An electron in a layer with image forces, an electric field and a Robin wall: Temple and Lehmann bounds

In effective atomic units, H = −½ d²/dz² + 0.25/z + 0.005z acts in the 1D continuum region 0 < z < 10, with ψ = 0 at z = 0 and ∂ψ/∂z = −0.25ψ at z = 10. The 1/z term is the repulsion from an image charge. The electric force is 0.005, towards the left wall. Enclose E, the lowest level.

Bounds, including intermediate ones, are rounded outwards (lower ones down, upper ones up). Gaps and percentages come from the printed numbers.

If E < ρ ≤ E₂, the second level, then (H − E)(H − ρ) ≥ 0. That gives Temple's E ≥ ⟨H⟩ − variance/(ρ − ⟨H⟩) whenever ⟨H⟩ < ρ. Since 0.25/z + 0.005z ≥ 0.0706, and the second level without it is at least 0.1332, E₂ ≥ 0.2038. Rounding down, take ρ = 0.2.

Put z = 10x and write ψ = f(x). On 0 < x < 1,
  Hf = [−x f″ + (5 + 10x²)f]/(200x).
The measure is dx, and f needs f(0) = 0 and f′(1) = −(5/2)f(1). The first three basis functions are
  f₁ = 9x − 7x²,  Hf₁ = 59/200 − (7/40)x + (9/20)x² − (7/20)x³
  f₂ = 11x² − 9x³,  Hf₂ = −11/100 + (109/200)x − (9/40)x² + (11/20)x³ − (9/20)x⁴
  f₃ = 13x³ − 11x⁴,  Hf₃ = −(39/100)x + (197/200)x² − (11/40)x³ + (13/20)x⁴ − (11/20)x⁵
i, j | ⟨fᵢ, fⱼ⟩ | ⟨fᵢ, Hfⱼ⟩ | ⟨Hfᵢ, Hfⱼ⟩
1, 1 | 53/10 | 93/160 | 8773/120000
1, 2 | 73/20 | 3/8 | 117763/3360000
2, 2 | 97/35 | 2133/7000 | 59957/1680000
1, 3 | 41/15 | 11537/42000 | 4091/157500
2, 3 | 53/24 | 757/3000 | 315401/10080000
3, 3 | 463/252 | 114449/504000 | 406057/12600000

Alone, f₁ has ⟨H⟩ = 93/848 ≈ 0.1097 and variance 0.001767. Subtracting 0.001767/0.0903 ≈ 0.0196 gives E ≥ 0.0901.
The 2×2 secular equation 170000ε² − 60776ε + 4541 = 0 has roots 0.10636 and 0.25115 (rounded up), so E ≤ 0.10636. Lehmann's vector, which maximizes the Temple bound, is near
  f = f₁ + 2f₂ = 9x + 15x² − 18x³,
  Hf = 3/40 + (183/200)x + (3/4)x³ − (9/10)x⁴,
with ⟨H⟩ = 10267/96400 ≈ 0.10650 and variance 1.479e-4. Subtracting 1.479e-4/0.0935 ≈ 0.00158 gives E ≥ 0.10492.
The 3×3 secular equation ε³ − 0.859361ε² + 0.200297ε − 0.0127612 ≈ 0 has roots 0.10590, 0.23039 and 0.52309 (rounded up), so E ≤ 0.10590. Lehmann's vector is near
  f = 3f₁ + 10f₂ − 5f₃ = 27x + 89x² − 155x³ + 55x⁴,
  Hf = −43/200 + (55/8)x − (233/40)x² + (233/40)x³ − (31/4)x⁴ + (11/4)x⁵,
with ⟨H⟩ ≈ 0.105964 and variance 1.842e-5. Subtracting 1.842e-5/0.09404 ≈ 0.000196 gives E ≥ 0.105768.

More polynomials close the gap, which is given relative to Δ = E₂ − E ≈ 0.121:
functions | Ritz upper | Temple with Ritz's vector | Lehmann lower | gap/Δ | seconds
1 | 0.110 | 0.090 | 0.090 | 0.17 | 0.002
2 | 0.1064 | 0.1040 | 0.1050 | 0.012 | 0.002
3 | 0.10590 | 0.10560 | 0.10577 | 0.0011 | 0.004
4 | 0.105882 | 0.105833 | 0.105858 | 2.0e-4 | 0.005
6 | 0.105879577 | 0.105879428 | 0.105879507 | 5.8e-7 | 0.008
8 | 0.105879574438 | 0.105879574350 | 0.105879574402 | 3.0e-10 | 0.01

The lower bound that each floor gives, with three functions (the last is min Hψ/ψ for a polynomial with one node):
floor | ρ | Lehmann
potential's minimum | 0.2038 | 0.105780
local energy | 0.226 | 0.105817
At ρ = 0.2, raising the lower bound from 0.10577 to 0.105879574402 closes 84% of the 3-function gap.

The lowest level of H + gz is concave in g, with slope ⟨z⟩. Local-energy bounds put it above 0.10653794 at g = 0.0001, above 0.10522058 at g = −0.0001 and below 0.10587958 at g = 0. The two chords give 6.5836 ≤ ⟨z⟩ ≤ 6.5900.